Six particles with a Gaussian well in two dimensions: the lowest level of each permutation symmetry

Six particles of equal mass move in the two-dimensional continuum at zero total momentum, with H = Σpᵢ²/2m + Σv(rᵢⱼ) over 15 pairs and v(r) = −4 exp(−r²). Units are ħ = m = 1. Functions of their positions are sorted by Young diagrams, from the symmetric [6] to the antisymmetric [1,1,1,1,1,1]. Bound the bottom E of the spectrum for each diagram. Which orderings follow?

Bounds and ranges are rounded outwards (lower ends down, upper ends up). Gaps come from the printed numbers.

Pairs. At zero total momentum H is the sum over pairs of ap² + v with a = 2/6 (Hall–Post), so an even pair is above that operator's lowest even level, and an odd pair above its lowest odd one (0 if there is none). These are at least −2.037 and −0.506. On average, even pairs outnumber odd ones by the diagram's content, Σ(column − row).
Stars. H is also half the sum, over each choice of a central particle, of the others moving independently around it in ap² + v with a = 1/5 (Lévy-Leblond). They must fill its levels as if each column of the diagram were one kind of fermion. Let Fₙ be the sum of the lowest n states; labels such as 1p count the levels within a partial wave. A column of length n then contributes [(6 − n)Fₙ + nFₙ₋₁]/2. The lowest states are at or above −2.417 (1s), −1.074 (1p ×2), −0.255 (2s) and −0.057 (1d ×2).
diagram | content | even, odd pairs | pairs: E ≥
[6] | 15 | 15, 0 | −30.56
[5,1] | 9 | 12, 3 | −25.97
[4,2] | 5 | 10, 5 | −22.90
[4,1,1] | 3 | 9, 6 | −21.37
[3,3] | 3 | 9, 6 | −21.37
[3,2,1] | 0 | 7.5, 7.5 | −19.08
[3,1,1,1] | −3 | 6, 9 | −16.78
[2,2,2] | −3 | 6, 9 | −16.78
[2,2,1,1] | −5 | 5, 10 | −15.25
[2,1,1,1,1] | −9 | 3, 12 | −12.19
[1,1,1,1,1,1] | −15 | 0, 15 | −7.59
Stars beat pairs for none of these; for [1,1,1,1,1,1] they give 3 F₅ ≥ −14.64.

Upper bounds come from one determinant for each column, a product that has exactly that symmetry because the columns fill nested sets of oscillator orbitals, the lowest being exp(−r²/2s), filled in the order x, y, xx, xy, …. With Q quanta, their internal kinetic energy is (Q + 5)/2s, and their potential energy is a sum of Talmi integrals Iₖ, the means of v in the densities r²ᵏ exp(−r²/2s). As v is concave in r², any tangent α + λr² lies above it, and that solvable problem bounds E from the same side (envelope theory). The gap to the best lower bound is relative to the size of the lower bound. Where no s binds, separated particles give 0.
diagram | Q | ⟨V⟩ | s | E ≤ | envelope: E ≤ | gap
[6] | 0 | 15I₀ | 0.203 | −30.35 | −28.00 | 0.69%
[5,1] | 1 | 12I₀ + 3I₁ | 0.219 | −25.48 | −22.28 | 1.9%
[4,2] | 2 | (39/4)I₀ + (9/2)I₁ + (3/4)I₂ | 0.237 | −20.91 | −16.82 | 8.7%
[4,1,1] | 2 | 9I₀ + 6I₁ | 0.234 | −20.70 | −16.82 | 3.1%
[3,3] | 3 | (33/4)I₀ + (9/2)I₁ + (9/4)I₂ | 0.26 | −16.67 | −11.63 | 22%
[3,2,1] | 3 | 7I₀ + 7I₁ + I₂ | 0.254 | −16.29 | −11.63 | 15%
[3,1,1,1] | 4 | (23/4)I₀ + (35/4)I₁ − (7/4)I₂ + (9/4)I₃ | 0.285 | −12.73 | −6.74 | 24%
[2,2,2] | 4 | 5I₀ + 8I₁ + 2I₂ | 0.276 | −12.00 | −6.74 | 28%
[2,2,1,1] | 5 | (69/16)I₀ + (153/16)I₁ − (33/16)I₂ + (51/16)I₃ | 0.317 | −9.00 | −2.17 | 41%
[2,1,1,1,1] | 6 | (21/8)I₀ + (93/8)I₁ − (33/8)I₂ + (39/8)I₃ | 0.357 | −5.53 | – | 55%
[1,1,1,1,1,1] | 8 | 15I₁ − 9I₂ + 9I₃ | – | 0 | – | –

What follows. The bounds order 41 of the 55 pairs of diagrams, through chains of these steps: [6] is below [5,1]; [5,1] is below [4,2], [4,1,1] and [3,3]; [4,2] and [4,1,1] are below [3,2,1], [3,1,1,1] and [2,2,2]; [3,3] and [3,2,1] are below [2,2,1,1] and [2,1,1,1,1]; [3,1,1,1] is below [2,1,1,1,1] and [1,1,1,1,1,1]; [2,2,2] and [2,2,1,1] are below [1,1,1,1,1,1]. The step from [6] to [5,1] costs between 4.38 and 5.08.